Ising model on the triangular bilayer, with J₁, J₁′, J₂, J₄′ and h

The infinite triangular bilayer consists of the integer points (x, y, z) with z = 0 or 1, with metric R² = x² + xy + y² + z². Each site has a spin σ = ±1, and H = Σ J σᵢσⱼ − Σ h σᵢ, counting each pair once, with couplings labelled by symmetry class.

class | R² | example | pairs per site
1 | 1 | (0,0,0) to (1,0,0), Δz = 0 | 3
1′ | 1 | (0,0,0) to (0,0,1), Δz = ±1 | 1/2
2 | 2 | (0,0,0) to (1,0,1) | 3
4′ | 4 | (0,0,0) to (1,1,1), Δz = ±1 | 3

Bound the ground-state energy per site, E₀, for (J₁, J₁′, J₂, J₄′, h) = (6, 1, −4, 1, 11), (3, 1, 2, 2, 32), (4, −3, −3, −1, 2), (8, 4, 3, −1, 67), (3, 2, −1, −1, 11) and (10, −9, −1, 3, 13).

With spatial averages M = ⟨σ⟩ and C = ⟨σᵢσⱼ⟩, the energy per site is E = 3J₁C₁ + (1/2)J₁′C₁′ + 3J₂C₂ + 3J₄′C₄′ − hM. An inequality that holds in every state of a small cluster can be averaged over all the cluster's symmetry images. That makes it a linear constraint on these moments in any configuration, periodic or not. Below, a, b, c, … are the values on a cluster's sites, in order, and brackets give the classes of their pairs. Each step adds a constraint that the last optimum violates, and minimizes E again. The steps were picked from a wider search, with the final certificate known.

For (6, 1, −4, 1, 11), E = −11M + 18C₁ + (1/2)C₁′ − 12C₂ + 3C₄′. Term by term, E ≥ −89/2 at the moments (M, C₁, C₁′, C₂, C₄′) = (1, −1, −1, 1, −1).
On the pair a (0,0,0), b (1,0,0) [in class 1], L₁ = ⟨(1−a)(1−b)⟩ = 1 − 2M + C₁ ≥ 0. It was −2 at the last optimum; now linear programming gives E ≥ −67/2 at (0, −1, −1, 1, −1).
On the triangle a (0,0,0), b (0,1,0), c (1,0,1) [ab in class 1; ac, bc in 2], ⟨(a+b−c)²⟩ = 3 + 2C₁ − 4C₂ ≥ 1, as the sum is odd, so L₂ = 1 + C₁ − 2C₂ ≥ 0. It was −2; now E ≥ −43/2 at (0, −1, −1, 0, −1).
On (0,0,0), (1,0,0), (0,1,0) [all pairs in class 1], (a+b+c)² ≥ 1 gives L₃ = 1 + 3C₁ ≥ 0. It was −2; now E ≥ −103/6 at (1/3, −1/3, −1, 1/3, −1).
On (0,0,0), (1,1,1) [in class 4′], L₄ = ⟨(1−a)(1−b)⟩ = 1 − 2M + C₄′ ≥ 0. It was −2/3; now E ≥ −91/6 at (1/3, −1/3, −1, 1/3, −1/3).
On (0,0,0), (0,0,1) [in class 1′], L₅ = ⟨(1−a)(1−b)⟩ = 1 − 2M + C₁′ ≥ 0. It was −2/3; now E ≥ −89/6 at (1/3, −1/3, −1/3, 1/3, −1/3).
The certificate is E + 89/6 = 2L₁ + 6L₂ + (10/3)L₃ + 3L₄ + (1/2)L₅, in which no term is negative. From above, a search of periodic cells suggests σ = −1 only where x − y − z ≡ 0 mod 3 (6-site cell). Per cell 12 of 18, 2 of 3, 6 of 18 and 12 of 18 pairs are antiparallel, which matches the optimum, so E₀ = −89/6.
Relative to the ordering energy (a uniformly random configuration’s energy minus this one’s), 89/6, the gap went 200%, 126%, 45%, 16%, 2.2%, 0, and dropping one constraint reopens it to 18% (L₁), 54% (L₂), 45% (L₃), 13% (L₄) or 2.2% (L₅). As C₄′ = −1/3 − L₁ + (1/3)L₃ + L₄, any configuration within ε of E₀ has −1/3 − (1/2)ε ≤ C₄′ ≤ −1/3 + (1/3)ε.

For (3, 1, 2, 2, 32), E = −32M + 9C₁ + (1/2)C₁′ + 6C₂ + 6C₄′. With L₁ to L₅, E ≥ −45/2 at (1, 1, 1, −1, 1).
On (0,0,0), (1,0,1) [in class 2], L₆ = ⟨(1−a)(1−b)⟩ = 1 − 2M + C₂ ≥ 0. It was −2; now E ≥ −107/6 at (1/3, −1/3, −1/3, −1/3, −1/3).
On the tetrahedron a (0,0,0), b (1,0,0), c (0,1,0), d (1,1,1) [ab, ac, bc in 1; bd, cd in 2; ad in 4′], ⟨(a+b+c+d−1)²⟩ = 5 − 8M + 6C₁ + 4C₂ + 2C₄′ ≥ 1, so L₇ = 2 − 4M + 3C₁ + 2C₂ + C₄′ ≥ 0. It was −4/3; now E ≥ −16 at (1/2, 0, 0, 0, 0).
On a (0,0,0), b (1,0,0), c (0,1,0), d (1,0,1), e (1,1,1) [ab, ac, bc, de in 1; bd in 1′; ad, be, cd, ce in 2; ae in 4′], ⟨(a+b+c+d+e−2)²⟩ = 9 − 20M + 8C₁ + 2C₁′ + 8C₂ + 2C₄′ ≥ 1, so L₈ = 4 − 10M + 4C₁ + C₁′ + 4C₂ + C₄′ ≥ 0. It was −1; now E ≥ −31/2 at (1/2, 0, 1, 0, 0).
The certificate is E + 31/2 = (19/4)L₁ + (19/4)L₄ + (5/2)L₆ + (3/4)L₇ + (1/2)L₈. Take σ = −1 only at (0,0,0), (0,0,1), with periods (2,0,0), (0,2,0) (8-site cell). Per cell 12 of 24, 0 of 4, 12 of 24 and 12 of 24 pairs are antiparallel, which matches the optimum, so E₀ = −31/2.
Relative to the ordering energy, 31/2, the gap went 45%, 15%, 3.2%, 0, and dropping one constraint reopens it to 13% (L₁), 45% (L₄), 6.5% (L₆) or 3.2% (L₈). Dropping just L₇ costs nothing. For general couplings the multipliers are (6J₁ − 4J₁′ − 18J₂ − 18J₄′ + 3h)/8 on L₁, (18J₄′ + h − 6J₁ − 6J₂)/8 on L₄, (6J₂ + h − 6J₁ − 4J₁′ − 6J₄′)/4 on L₆, (6J₁ − 4J₁′ + 6J₂ + 6J₄′ − h)/8 on L₇ and J₁′/2 on L₈. Varying h alone, the proof holds for 22 ≤ h ≤ 38. Below 22 the structure is beaten by σ = −1 only where x − y − z ≡ 0 mod 3 (6-site cell), with moments (1/3, −1/3, −1/3, 1/3, −1/3).

For (4, −3, −3, −1, 2), E = −2M + 12C₁ − (3/2)C₁′ − 9C₂ − 3C₄′. With L₁ to L₈, E ≥ −73/6 at (1/3, −1/3, 1, 1/3, 1).
On (0,0,0), (1,0,0), (1,1,1) [ab in 1; bc in 2; ac in 4′], (a+b−c)² ≥ 1 gives L₉ = 1 + C₁ − C₂ − C₄′ ≥ 0. It was −2/3; now E ≥ −61/6 at (1/3, −1/3, 1, 1/3, 1/3).
On (0,0,0), (1,0,0), (0,0,1) [ab in 1; ac in 1′; bc in 2], (a+b−c)² ≥ 1 gives L₁₀ = 1 + C₁ − C₁′ − C₂ ≥ 0. It was −2/3; now E ≥ −55/6 at (1/3, −1/3, 1/3, 1/3, 1/3).
On the sites of L₇, ⟨(a+b+c−d−1)²⟩ = 5 − 4M + 6C₁ − 4C₂ − 2C₄′ ≥ 1, so L₁₁ = 2 − 2M + 3C₁ − 2C₂ − C₄′ ≥ 0. It was −2/3; now E ≥ −17/2 at (0, −1/3, 1/3, 1/3, 1/3).
On the sites of L₈, ⟨(a+b+c−d−e)²⟩ = 5 + 8C₁ − 2C₁′ − 8C₂ − 2C₄′ ≥ 1, so L₁₂ = 2 + 4C₁ − C₁′ − 4C₂ − C₄′ ≥ 0. It was −4/3; now E ≥ −13/2 at (0, −1/3, −1, 1/3, 1/3).
The certificate is E + 13/2 = (3/4)L₃ + (1/4)L₅ + (1/2)L₉ + (3/4)L₁₁ + (7/4)L₁₂. Take σ = −1 only where y + z ≡ 0 mod 2 (4-site cell). Per cell 8 of 12, 2 of 2, 4 of 12 and 4 of 12 pairs are antiparallel, which matches the optimum, so E₀ = −13/2.
Relative to the ordering energy, 13/2, the gap went 87%, 56%, 41%, 31%, 0, and dropping one constraint reopens it to 21% (L₃), 2.6% (L₉), 5.1% (L₁₁) or 31% (L₁₂). Dropping just L₅ costs nothing. The simpler choice of σ = +1 everywhere has moments (1, 1, 1, 1, 1), so the certificate's nonzero term is L₃ = 4, and it lies (3/4)·4 = 3 above the lower bound.

For (8, 4, 3, −1, 67), E = −67M + 24C₁ + 2C₁′ + 9C₂ − 3C₄′. With L₁ to L₁₂, E ≥ −73/2 at (1/2, 0, 0, 0, 1).
On the tetrahedron a (0,0,0), b (2,−1,1), c (1,1,0), d (0,0,1) [da in 1′; ab, bc, cd in 4′], one of a = b, b = c, c = d, d ≠ a must fail. Their failure rates obey 3(1 − C₄′)/2 + (1 + C₁′)/2 ≥ 1, or L₁₃ = 2 + C₁′ − 3C₄′ ≥ 0. It was −1; now E ≥ −461/13 at (7/13, 1/13, 1/13, 1/13, 9/13).
On a (0,0,0), b (1,0,0), c (0,1,0), d (0,0,1), e (1,0,1) [ab, ac, bc, de in 1; ad, be in 1′; ae, bd, cd, ce in 2], ⟨(a+b+c+d+e−2)²⟩ = 9 − 20M + 8C₁ + 4C₁′ + 8C₂ ≥ 1, so L₁₄ = 2 − 5M + 2C₁ + C₁′ + 2C₂ ≥ 0. It was −4/13; now E ≥ −177/5 at (3/5, 1/5, 1/5, 1/5, 11/15).
On a (0,0,0), b (1,0,0), c (0,1,0), d (0,0,1), e (1,0,1), f (0,1,1) [ab, ac, bc, de, df, ef in 1; ad, be, cf in 1′; ae, af, bd, bf, cd, ce in 2], ⟨(a+b+c+d+e+f−3)²⟩ = 15 − 36M + 12C₁ + 6C₁′ + 12C₂ ≥ 1, so L₁₅ = 7 − 18M + 6C₁ + 3C₁′ + 6C₂ ≥ 0. It was −4/5; now E ≥ −106/3 at (2/3, 1/3, 1/3, 1/3, 7/9).
The certificate is E + 106/3 = (47/2)L₁ + (3/4)L₅ + (17/2)L₆ + L₁₃ + (1/12)L₁₅. Take σ = −1 only where x − y + 3z ≡ 0 mod 6 (12-site cell). Per cell 12 of 36, 2 of 6, 12 of 36 and 4 of 36 pairs are antiparallel, which matches the optimum, so E₀ = −106/3.
Relative to the ordering energy, 106/3, the gap went 3.3%, 0.36%, 0.19%, 0, and dropping one constraint reopens it to 8.8% (L₁), 1.4% (L₅), 16% (L₆), 1.9% (L₁₃) or 0.19% (L₁₅). For general couplings the multipliers are (h − J₁′ − 6J₂ − 2J₄′)/2 on L₁, (J₁′ + 2J₄′ + h − 6J₁ − 6J₂)/4 on L₅, (h − 6J₁ − J₁′ − 2J₄′)/2 on L₆, −J₄′ on L₁₃ and (6J₁ + J₁′ + 6J₂ + 2J₄′ − h)/12 on L₁₅. Varying h alone, the proof holds for 64 ≤ h ≤ 68. Below 64 the structure is beaten by σ = −1 only where x − y ≡ 0 mod 3 (6-site cell), with moments (1/3, −1/3, 1, −1/3, 1). Above 68 it is beaten by σ = +1 everywhere, with moments (1, 1, 1, 1, 1).

For (3, 2, −1, −1, 11), E = −11M + 9C₁ + C₁′ − 3C₂ − 3C₄′. With L₁ to L₁₅, E ≥ −39/5 at (3/5, 1/5, 1/5, 1/3, 11/15).
On a (2,−1,0), b (0,0,0), c (1,0,0), d (1,1,0), e (0,0,1), f (1,0,1), g (1,1,1), add these lines, whose means follow the arrows:
  −(b + d + e + g) − 2(c + f) → −8M
  2(ac + ef + fg) + bc + cd → 8C₁
  be + dg → 2C₁′
  −(ce + cg) − 2af → −4C₂
  −(bg + de) − 2(ae + ag) → −6C₄′
Over 2⁷ states the least sum is −8, so L₁₆ = 4 − 4M + 4C₁ + C₁′ − 2C₂ − 3C₄′ ≥ 0. It was −4/15; now E ≥ −23/3 at (5/9, 1/9, 1/9, 1/3, 5/9).
The certificate is E + 23/3 = (3/2)L₁ + (3/2)L₁₁ + (1/6)L₁₅ + (1/2)L₁₆. Take σ = −1 only where x − y ≡ 0 mod 3 (6-site cell). Per cell 12 of 18, 0 of 3, 12 of 18 and 0 of 18 pairs are antiparallel, and the moments are (1/3, −1/3, 1, −1/3, 1), so E₀ = −23/3.
Relative to the ordering energy, 23/3, the gap went 1.7%, 0, and dropping one constraint reopens it to 2.2% (L₁), 4.3% (L₁₁), 1.1% (L₁₅) or 1.7% (L₁₆). The simpler choice of σ = +1 everywhere has moments (1, 1, 1, 1, 1), so the certificate's nonzero term is L₁₅ = 4, and it lies (1/6)·4 = 2/3 above the lower bound.

For (10, −9, −1, 3, 13), E = −13M + 30C₁ − (9/2)C₁′ − 3C₂ + 9C₄′. With L₁ to L₁₆, E ≥ −22 at (0, −1/3, 2/3, 0, −1).
On the sites of L₉, (a+b+c)² ≥ 1 gives L₁₇ = 1 + C₁ + C₂ + C₄′ ≥ 0. It was −1/3; now E ≥ −43/2 at (0, −1/3, 1/3, 1/3, −1).
On the tetrahedron a (0,0,1), b (0,0,0), c (2,−1,1), d (1,1,0) [ab in 1′; bc, cd, da in 4′], one of a = b, b ≠ c, c ≠ d, d ≠ a must fail. Their failure rates obey (1 − C₁′)/2 + 3(1 + C₄′)/2 ≥ 1, or L₁₈ = 2 − C₁′ + 3C₄′ ≥ 0. It was −4/3; now E ≥ −361/18 at (2/9, −1/3, 1/3, 2/9, −5/9).
On (2,1,0), (1,2,0), (0,0,1) [ab in 1; ac, bc in a further class 7, with R² = 8], (a+b−c)² ≥ 1 gives 1 + C₁ − 2C₇ ≥ 0. On the parallelogram a (−1,0,0), b (0,0,0), c (0,1,1), d (1,1,1) [ab, cd in 1; bc in 2; ac, bd in 4′; ad in 7], ⟨(a+b+c+d−1)²⟩ = 5 − 8M + 4C₁ + 2C₂ + 4C₄′ + 2C₇ ≥ 1, so 2 − 4M + 2C₁ + C₂ + 2C₄′ + C₇ ≥ 0. Adding these two with weights 1 and 2 cancels C₇ and leaves L₁₉ = 5 − 8M + 5C₁ + 2C₂ + 4C₄′ ≥ 0. It was −2/9; now E ≥ −479/24 at (5/24, −1/3, 1/2, 1/6, −1/2).
On a cluster of 9 sites, optimized weights (not listed), checked on all 2⁹ states, give L₂₀ = 23 − 20M + 38C₁ − 9C₁′ − 10C₂ + 10C₄′ ≥ 0. It was −5; now E ≥ −323/18 at (1/9, −1/3, −1/3, 1/3, −7/9).
The certificate is E + 323/18 = (71/18)L₃ + (5/18)L₄ + (5/6)L₁₈ + (29/54)L₁₉ + (11/27)L₂₀. Take σ = −1 only at (0,0,0), (1,0,0), (2,1,0), (0,2,0), (0,0,1), (2,0,1), (0,1,1), (1,2,1), with periods (3,0,0), (0,3,0) (18-site cell). Per cell 36 of 54, 6 of 9, 18 of 54 and 48 of 54 pairs are antiparallel, which matches the optimum, so E₀ = −323/18.
Relative to the ordering energy, 323/18, the gap went 23%, 20%, 12%, 11%, 0, and dropping one constraint reopens it to 14% (L₃), 3.1% (L₁₈), 1.1% (L₁₉) or 11% (L₂₀). Dropping just L₄ costs nothing. As C₄′ = −7/9 + (7/9)L₃ + (10/9)L₄ + (1/3)L₁₈ − (5/27)L₁₉ − (1/27)L₂₀, any configuration within ε of E₀ has −7/9 − (10/29)ε ≤ C₄′ ≤ −7/9 + 4ε.

The searches whose results were kept took 1 s.